Freezing one spin at a time: a lower bound for an eight-site piece of the triangular lattice in the attractive Hubbard model

The sites, with one orbital each, lie on a triangular grid:

 1   2   3
   4   5   6
 7   8

The 13 nearest-neighbour bonds are 1–2–3, 4–5–6, 7–8, 1–4, 2–4, 2–5, 3–5, 3–6, 4–7, 4–8 and 5–8. The Hamiltonian is H = −Σ tᵢⱼhᵢⱼ + U Σ nᵢ↑nᵢ↓, where hᵢⱼ = Σσ (c†ᵢσ cⱼσ + h.c.) hops along a bond. The hopping tᵢⱼ is 1.5 on 3–6, and 1 on the other bonds, with U = −2.

We bound E₀, the lowest energy of this finite lattice model with six electrons, from below using only 8×8 matrices.

Bounds are rounded outwards (lower ones down, upper ones up), unless marked “about”. Gaps and percentages come from the printed numbers.

The one-electron levels are −3.691, −1.857, −0.976, 0.414, 0.805, 1.352, 1.876 and 2.076, so six free electrons close a shell below a gap of 1.390. Minimizing the one-body part and the interaction separately gives about −19.05. From above, the best determinant found gives −15.3434 and a Lanczos vector of spin 0 over 3136 determinants gives E₀ ≤ −15.7303, a correlation energy of 0.3869.

Every multiplet has a state with three electrons of each spin. Write H = H↑ + H↓, where H↑ has the up spins' one-body terms and half of the interaction. The down electrons don't move in H↑ (a Falicov–Kimball model), so its minimum is found by freezing them on three sites, lowering those by 1, and filling the lowest three levels. H↓ has the same minimum. There are 56 patterns, and all were bounded in interval arithmetic in <0.01 s. These are the lowest eight and the highest two. A bond is cut if just one of its ends holds a frozen electron.

frozen on | equivalent patterns | bonds cut | moving electrons there | energy ≥
{1, 3, 8} | 1 | 8 | 1.69 | −7.9928
{2, 6, 8} | 1 | 9 | 1.69 | −7.9669
{1, 6, 8} | 1 | 7 | 1.64 | −7.9581
{2, 3, 8} | 1 | 8 | 1.63 | −7.9392
{1, 3, 7} | 1 | 7 | 1.63 | −7.9175
{1, 3, 4} | 1 | 8 | 1.60 | −7.9166
{2, 6, 7} | 1 | 8 | 1.64 | −7.9048
{1, 4, 8} | 1 | 6 | 1.52 | −7.9035
{5, 7, 8} | 1 | 6 | 1.25 | −7.6636
{3, 5, 6} | 1 | 4 | 1.18 | −7.6341

With {1, 3, 8} frozen, the filled levels are −4.010, −2.349 and −1.634, and the next is 0.221. Before rounding, the filled levels add up to the table's first energy, so E₀ ≥ 2×(−7.9928) = −15.9856. That closes 92% of the distance from −19.05 to the upper bound and leaves 66% of the correlation energy.

Nothing yet makes the frozen and the moving electrons share one density, as the two spins do at Sᶻ = 0 in any multiplet. Adding Σ wᵢ(nᵢ↑ − nᵢ↓) to H↑ and subtracting it from H↓ leaves H unchanged, and keeps the halves mirror images. A moving electron now pays wᵢ and a frozen one −wᵢ. The table gives densities per spin and site for the pattern above, each rounded on its own, and tuned values of w, with w₁ = 0.

site | frozen | moving | trial state | w
1 | 1 | 0.62 | 0.46 | 0
2 | 0 | 0.28 | 0.39 | 0.09
3 | 1 | 0.51 | 0.40 | 0.12
4 | 0 | 0.30 | 0.35 | 0.15
5 | 0 | 0.25 | 0.27 | 0.24
6 | 0 | 0.27 | 0.38 | 0.09
7 | 0 | 0.21 | 0.31 | 0.14
8 | 1 | 0.56 | 0.44 | 0.05

lowest patterns now | bonds cut | filled levels' sum ≥ | Σw over the pattern | energy ≥
{1, 5, 7} | 9 | −7.5224 | 0.38 | −7.9024
{2, 6, 7} | 8 | −7.5819 | 0.32 | −7.9019
{2, 6, 8} | 9 | −7.6708 | 0.23 | −7.9008
{2, 3, 8} | 8 | −7.6404 | 0.26 | −7.9004
{3, 4, 8} | 9 | −7.5797 | 0.32 | −7.8997
{1, 3, 5} | 8 | −7.5391 | 0.36 | −7.8991

So E₀ ≥ 2×(−7.9024) = −15.8048, and the gap shrinks by 71%, to 19% of the correlation energy. For other U and electron numbers N the same steps give:

U | N | a lowest pattern at w = 0 | bonds cut | E₀ ≥ | with tuned w | E₀ ≤ (determinant)
−4 | 6 | {1, 3, 8} | 8 | −19.744 | −19.479 | −17.969
0.5 | 6 | {4, 5, 7} | 8 | −12.573 | −12.515 | −12.477
2 | 6 | {1, 5, 7} | 9 | −11.363 | −11.197 | −10.773
4 | 6 | {1, 5, 7} | 9 | −10.315 | −10.004 | −8.641
8 | 6 | {1, 5, 7} | 9 | −9.128 | −8.656 | −6.359
16 | 6 | {1, 5, 7} | 9 | −8.059 | −7.561 | −4.867
−2 | 2 | {5} | 5 | −7.946 | −7.792 | −7.710
−2 | 4 | {3, 4} | 8 | −12.824 | −12.515 | −12.270
−2 | 8 | {1, 5, 6, 7} | 9 | −17.302 | −17.119 | −16.487
−2 | 10 | {1, 2, 6, 7, 8} | 9 | −18.207 | −17.808 | −17.382
−2 | 12 | {1, 2, 4, 6, 7, 8} | 6 | −17.916 | −17.672 | −17.250